Which excitation classes a density-matrix bound needs: phosphine borane (H₃BPH₃), (8e, 8o)

The model geometry is C3v, with these bond lengths in Å: B–P 1.93; B–H1, B–H2, B–H3 1.22; P–H4, P–H5, P–H6 1.41. Angles: H1–B–P 104°, H4–P–B 118°. Dihedrals: H1–B–P–H4 −60°, H2–B–P–H4 180°. H is the Coulomb Hamiltonian of 8 electrons in the 8 natural orbitals of a ¹A′ CASSCF/def2-SVP solution, with 9 inner orbitals (7 a′, 2 a″) kept full. This finite model is defined by its integrals in double precision, and its lower bounds say nothing about the continuum.

Orbitals (Cs labels; main atomic weights):
1 (a′): σ(B–P); P 3p 48%, B 2p 17%, B 2s 15%
2 (a′): σ(B–H); H1/H2/H3 1s 52%, B 2s 27%
3 (a′): σ(B–H1); B 2p 49%, H1 1s 33%
4 (a″): σ(B–H2, B–H3); H2/H3 1s 49%, B 2p 49%
5 (a′): σ*(B–P, B–H); B 2s 53%, H1/H2/H3 1s 40%
6 (a′): σ*(B–H1); B 2p 41%, H1 1s 29%, non-valence 15%
7 (a″): σ*(B–H2, B–H3); H2/H3 1s 44%, B 2p 41%, non-valence 15%
8 (a′): σ*(B–P); B 2p 45%, P 3p 13%, non-valence 25%

The determinant Φ with occupations |22220000⟩ lies at −368.7515 hartree. E is H's lowest singlet eigenvalue, in millihartree (mEh) from there, and −E will be called the correlation energy. If operators are sorted by whether each index is filled or empty in Φ, which classes tighten the lower bound?

Energy bounds are rounded outwards (lower ones down, upper ones up). The gaps and percentages that follow come from the printed numbers.

⟨H⟩ is linear in the one- and two-electron density matrices (the moments), so its minimum under conditions that every state obeys is a lower bound, here certified in interval arithmetic. The minimizing moments are called the optimum. With annihilators a, occupations n = a†a and their total N, ⟨B†B⟩ ≥ 0 for any linear combination B of monomials aa (D), a†a† (Q) or a†a (G). For aaa (T1) or a†aa (T2), the three-electron terms cancel in ⟨B†B + BB†⟩ ≥ 0. The moments are spin-invariant, and obey the sum rules ⟨X(N − 8)⟩ = ⟨XS_z⟩ = 0 for X = 1 or a†a.

Full CI (924 ¹A′ functions) gives a state Ψ with the leading weights |22220000⟩ 0.966, |21121100⟩ 0.0037, |21211010⟩ 0.0037, |22020200⟩ 0.0032, |22200020⟩ 0.0032, |02220002⟩ 0.0028 and occupations 1.986, 1.984, 1.980, 1.980, 0.020, 0.018, 0.018, 0.014. Ψ proves E ≤ −55.9707 and is numerically exact, so a lower bound's gap to that is its own slack. DQG gives E ≥ −62.99 in 0.3 s, a gap of 7.0193 mEh, or 13% of the correlation energy.

Write o for an annihilator on the filled orbitals 1, 2, 3 and 4, and v for one on the empty 5, 6, 7 and 8. The column Φ has ⟨B†B⟩, or ⟨B†B + BB†⟩, in Φ for a monomial B on distinct spin orbitals. Moments are uncertified. Barring one class of monomials from the B of DQG gives:
class | monomials | Φ | E ≥ without it | factor on the gap
oo (D) | C(8,2) = 28 | 1 | −64.52 | ×1.22
ov (D) | 8×8 = 64 | 0 | −63.30 | ×1.04
vv (D) | C(8,2) = 28 | 0 | −64.55 | ×1.22
o†o† (Q) | C(8,2) = 28 | 0 | −64.75 | ×1.25
o†v† (Q) | 8×8 = 64 | 0 | −63.07 | ×1.01
v†v† (Q) | C(8,2) = 28 | 1 | −64.65 | ×1.24
o†o (G) | 8×8 = 64 | 0 | −68.82 | ×1.83
o†v (G) | 8×8 = 64 | 0 | −264 | ×29.6
v†o (G) | 8×8 = 64 | 1 | −263 | ×29.5
v†v (G) | 8×8 = 64 | 0 | −69.49 | ×1.93

Without vv, the optimum violates D, for example on orbitals 4 [σ(B–H2, B–H3)], 5 [σ*(B–P, B–H)] and 7 [σ*(B–H2, B–H3)]. Take B₁ = a₄↓a₄↑, B₂ = a₇↓a₇↑ and B₃ = a₅↓a₅↑.
rounded mean of | Ψ | optimum
B₁†B₁ = n₄↑n₄↓ | 0.9853 | 0.9866
B₂†B₂ = n₇↑n₇↓ | 0.0042 | 0.0045
B₃†B₃ = n₅↑n₅↓ | 0.0034 | 0.0032
B₁†B₂ = a†₄↑a†₄↓a₇↓a₇↑ | −0.0574 | −0.0686
B₁†B₃ = a†₄↑a†₄↓a₅↓a₅↑ | −0.0307 | −0.0499
B₂†B₃ = a†₇↑a†₇↓a₅↓a₅↑ | 0.0029 | 0.0012
For B = B₁ + 7B₂ + 6B₃, the last column gives ⟨B†B⟩ = 0.9866 + 49×0.0045 + 36×0.0032 − 14×0.0686 − 12×0.0499 + 84×0.0012 = −0.1361, against 0.3851 in Ψ.

Without o†o†, the optimum violates Q, for example on orbitals 3 [σ(B–H1)], 4 [σ(B–H2, B–H3)] and 6 [σ*(B–H1)]. Take B₁ = a†₆↑a†₆↓, B₂ = a†₄↑a†₄↓ and B₃ = a†₃↑a†₃↓.
rounded mean of | Ψ | optimum
B₁†B₁ = (1−n₆↑)(1−n₆↓) = 1 − n₆↑ − n₆↓ + n₆↑n₆↓ | 0.9862 | 0.9875
B₂†B₂ = (1−n₄↑)(1−n₄↓) = 1 − n₄↑ − n₄↓ + n₄↑n₄↓ | 0.0050 | 0.0048
B₃†B₃ = (1−n₃↑)(1−n₃↓) = 1 − n₃↑ − n₃↓ + n₃↑n₃↓ | 0.0050 | 0.0048
B₁†B₂ = a₆↓a₆↑a†₄↑a†₄↓ = a†₄↑a†₄↓a₆↓a₆↑ | −0.0122 | −0.0284
B₁†B₃ = a₆↓a₆↑a†₃↑a†₃↓ = a†₃↑a†₃↓a₆↓a₆↑ | −0.0574 | −0.0665
B₂†B₃ = a₄↓a₄↑a†₃↑a†₃↓ = a†₃↑a†₃↓a₄↓a₄↑ | 0.0019 | −0.0039
For B = B₁ + 6B₂ + 8B₃, the last column gives ⟨B†B⟩ = 0.9875 + 36×0.0048 + 64×0.0048 − 12×0.0284 − 16×0.0665 − 96×0.0039 = −0.3117, against 0.6038 in Ψ.

Without o†v, the optimum violates G, for example on orbitals 3 [σ(B–H1)], 4 [σ(B–H2, B–H3)], 6 [σ*(B–H1)] and 7 [σ*(B–H2, B–H3)]. Take B₁ = a†₇↑a₄↑, B₂ = a†₇↓a₄↓ and B₃ = a†₃↑a₆↑.
rounded mean of | Ψ | optimum
B₁†B₁ = n₄↑(1−n₇↑) = n₄↑ − n₄↑n₇↑ | 0.988 | 0.959
B₂†B₂ = n₄↓(1−n₇↓) = n₄↓ − n₄↓n₇↓ | 0.988 | 0.959
B₃†B₃ = (1−n₃↑)n₆↑ = n₆↑ − n₃↑n₆↑ | 0.007 | 0.041
B₁†B₂ = a†₄↑a₇↑a†₇↓a₄↓ = −a†₄↑a†₇↓a₇↑a₄↓ | 0.002 | 0.001
B₁†B₃ = a†₄↑a₇↑a†₃↑a₆↑ = a†₃↑a†₄↑a₇↑a₆↑ | 0.009 | 0.197
B₂†B₃ = a†₄↓a₇↓a†₃↑a₆↑ = a†₃↑a†₄↓a₇↓a₆↑ | 0.027 | 0.197
For B = B₁ + B₂ − 4B₃, the last column gives ⟨B†B⟩ = 0.959 + 0.959 + 16×0.041 + 2×0.001 − 8×0.197 − 8×0.197 = −0.576, against 1.804 in Ψ.

Now add one three-index class to DQG. An eigenvalue is the least value of a condition's mean square over B with coefficients of norm 1, here at the DQG optimum (– if above −10⁻⁵).
class | monomials | Φ | eigenvalue | E ≥ | gap closed
ooo (T1) | C(8,3) = 56 | 1 | – | −62.99 | 0%
oov (T1) | C(8,2)×8 = 224 | 0 | −0.0031 | −60.33 | 38%
ovv (T1) | 8×C(8,2) = 224 | 0 | −0.0039 | −60.02 | 42%
vvv (T1) | C(8,3) = 56 | 1 | – | −62.99 | 0%
o†oo (T2) | 8×C(8,2) = 224 | 0 | −0.0013 | −62.85 | 2.0%
o†ov (T2) | 8×8×8 = 512 | 0 | −0.0036 | −59.92 | 44%
o†vv (T2) | 8×C(8,2) = 224 | 1 | – | −62.99 | 0%
v†oo (T2) | 8×C(8,2) = 224 | 1 | – | −62.99 | 0%
v†ov (T2) | 8×8×8 = 512 | 0 | −0.0031 | −59.80 | 45%
v†vv (T2) | 8×C(8,2) = 224 | 0 | −0.00015 | −62.98 | 0.1%

Within v†ov, the DQG optimum violates T2, for example on orbitals 2 [σ(B–H)], 5 [σ*(B–P, B–H)] and 8 [σ*(B–P)]. Take B₁ = a†₅↓a₈↑a₂↑ and B₂ = a†₈↓a₈↑a₂↑ (braces are anticommutators).
rounded mean of | Ψ | DQG
{B₁†, B₁} = n₂↑(1−n₅↓)n₈↑ + (1−n₂↑)n₅↓(1−n₈↑) = n₅↓ − n₂↑n₅↓ + n₂↑n₈↑ − n₅↓n₈↑ | 0.0070 | 0.0032
{B₂†, B₂} = n₂↑n₈↑(1−n₈↓) + (1−n₂↑)(1−n₈↑)n₈↓ | 0.0023 | 0.0009
{B₁†, B₂} = −[n₂↑n₈↑ − (1−n₂↑)(1−n₈↑)]a†₈↓a₅↓ = (1 − n₂↑ − n₈↑)a†₈↓a₅↓ | 0.0021 | 0.0024
In the last column the cross term's size exceeds the Cauchy–Schwarz limit √(0.0032×0.0009) = 0.0017. For B = B₁ − 2B₂, ⟨B†B + BB†⟩ = 0.0032 + 4×0.0009 − 4×0.0024 = −0.0028, against 0.0078 in Ψ. Alone, this 2×2 block gives E ≥ −62.97, closing 0.3% of the gap.

Two classes in the same B also bring their cross terms. The best six of the 21 pairs within T1 or T2:
pair | their separate shares | E ≥ | gap closed
oov with vvv | 38% and 0% | −58.12 | 69%
o†vv with v†ov | 0% and 45% | −58.13 | 69%
ooo with ovv | 0% and 42% | −58.18 | 69%
o†ov with v†oo | 44% and 0% | −58.27 | 67%
o†ov with v†vv | 44% and 0.1% | −58.74 | 61%
o†oo with v†ov | 2.0% and 45% | −58.76 | 60%

Across oov and vvv, the DQG optimum violates T1, for example on orbitals 3 [σ(B–H1)], 5 [σ*(B–P, B–H)] and 6 [σ*(B–H1)]. Take B₁ = a₆↑a₅↓a₅↑ and B₂ = a₆↑a₃↓a₃↑.
rounded mean of | Ψ | DQG
{B₁†, B₁} = n₅↑n₅↓n₆↑ + (1−n₅↑)(1−n₅↓)(1−n₆↑) = 1 − n₅↑ − n₅↓ − n₆↑ + n₅↑n₅↓ + n₅↑n₆↑ + n₅↓n₆↑ | 0.9775 | 0.9832
{B₂†, B₂} = n₃↑n₃↓n₆↑ + (1−n₃↑)(1−n₃↓)(1−n₆↑) | 0.0024 | 0.0010
{B₁†, B₂} = [n₆↑ + (1−n₆↑)]a†₅↑a†₅↓a₃↓a₃↑ = a†₅↑a†₅↓a₃↓a₃↑ | −0.0307 | −0.0384
In the last column the cross term's size exceeds the Cauchy–Schwarz limit √(0.9832×0.0010) = 0.0314. For B = B₁ + 19B₂, ⟨B†B + BB†⟩ = 0.9832 + 361×0.0010 − 38×0.0384 = −0.1150, against 0.6773 in Ψ. Alone, this 2×2 block gains next to nothing.

Across o†vv and v†ov, the DQG optimum violates T2, for example on orbitals 1 [σ(B–P)], 2 [σ(B–H)], 5 [σ*(B–P, B–H)] and 8 [σ*(B–P)]. Take B₁ = a†₂↑a₈↑a₅↑, B₂ = a†₈↓a₈↑a₂↓ and B₃ = a†₅↓a₈↑a₁↓.
rounded mean of | Ψ | DQG
{B₁†, B₁} = (1−n₂↑)n₅↑n₈↑ + n₂↑(1−n₅↑)(1−n₈↑) = n₂↑ − n₂↑n₅↑ − n₂↑n₈↑ + n₅↑n₈↑ | 0.9811 | 0.9869
{B₂†, B₂} = n₂↓n₈↑(1−n₈↓) + (1−n₂↓)(1−n₈↑)n₈↓ | 0.0032 | 0.0017
{B₃†, B₃} = n₁↓(1−n₅↓)n₈↑ + (1−n₁↓)n₅↓(1−n₈↑) | 0.0032 | 0.0017
{B₁†, B₂} = [n₈↑ + (1−n₈↑)]a†₅↑a†₈↓a₂↓a₂↑ = a†₅↑a†₈↓a₂↓a₂↑ | −0.0164 | −0.0363
{B₁†, B₃} = −[n₈↑ + (1−n₈↑)]a†₅↑a†₅↓a₂↑a₁↓ = −a†₅↑a†₅↓a₂↑a₁↓ | 0.0073 | −0.0132
{B₂†, B₃} = −[n₈↑ + (1−n₈↑)]a†₂↓a†₅↓a₈↓a₁↓ = −a†₂↓a†₅↓a₈↓a₁↓ | −0.0012 | −0.0013
For B = B₁ + 15B₂ + 11B₃, the last column gives ⟨B†B + BB†⟩ = 0.9869 + 225×0.0017 + 121×0.0017 − 30×0.0363 − 22×0.0132 − 330×0.0013 = −0.2333, against 1.3609 in Ψ. Alone, this 3×3 block gives E ≥ −62.92, closing 1.0% of the gap.

From the best pair, classes are added according to the eigenvalue that they expose at the last optimum.
added | eigenvalue | spin-adapted operators | E ≥ | gap over −E | DQG gap closed | seconds
oov, vvv | −0.0065 | 112 | −58.12 | 3.8% | 69% | 0.4
ovv | −0.0017 | 200 | −57.478 | 2.7% | 79% | 0.5
o†ov | −0.00059 | 392 | −57.381 | 2.5% | 80% | 0.6
ooo | −0.00023 | 416 | −57.230 | 2.2% | 82% | 1.0
v†vv | −0.00008 | 504 | −57.180 | 2.2% | 83% | 1.2
v†oo | −0.00026 | 592 | −56.687 | 1.3% | 90% | 1.1
v†ov | −0.00017 | 784 | −56.356 | 0.69% | 95% | 2.6
o†oo | −0.00009 | 872 | −56.187 | 0.39% | 97% | 4.2
o†vv | −0.00004 | 960 | −56.0760 | 0.19% | 98% | 5.1

With 12% of the operators, oov and vvv bring 70% of what all of T1 and T2 bring.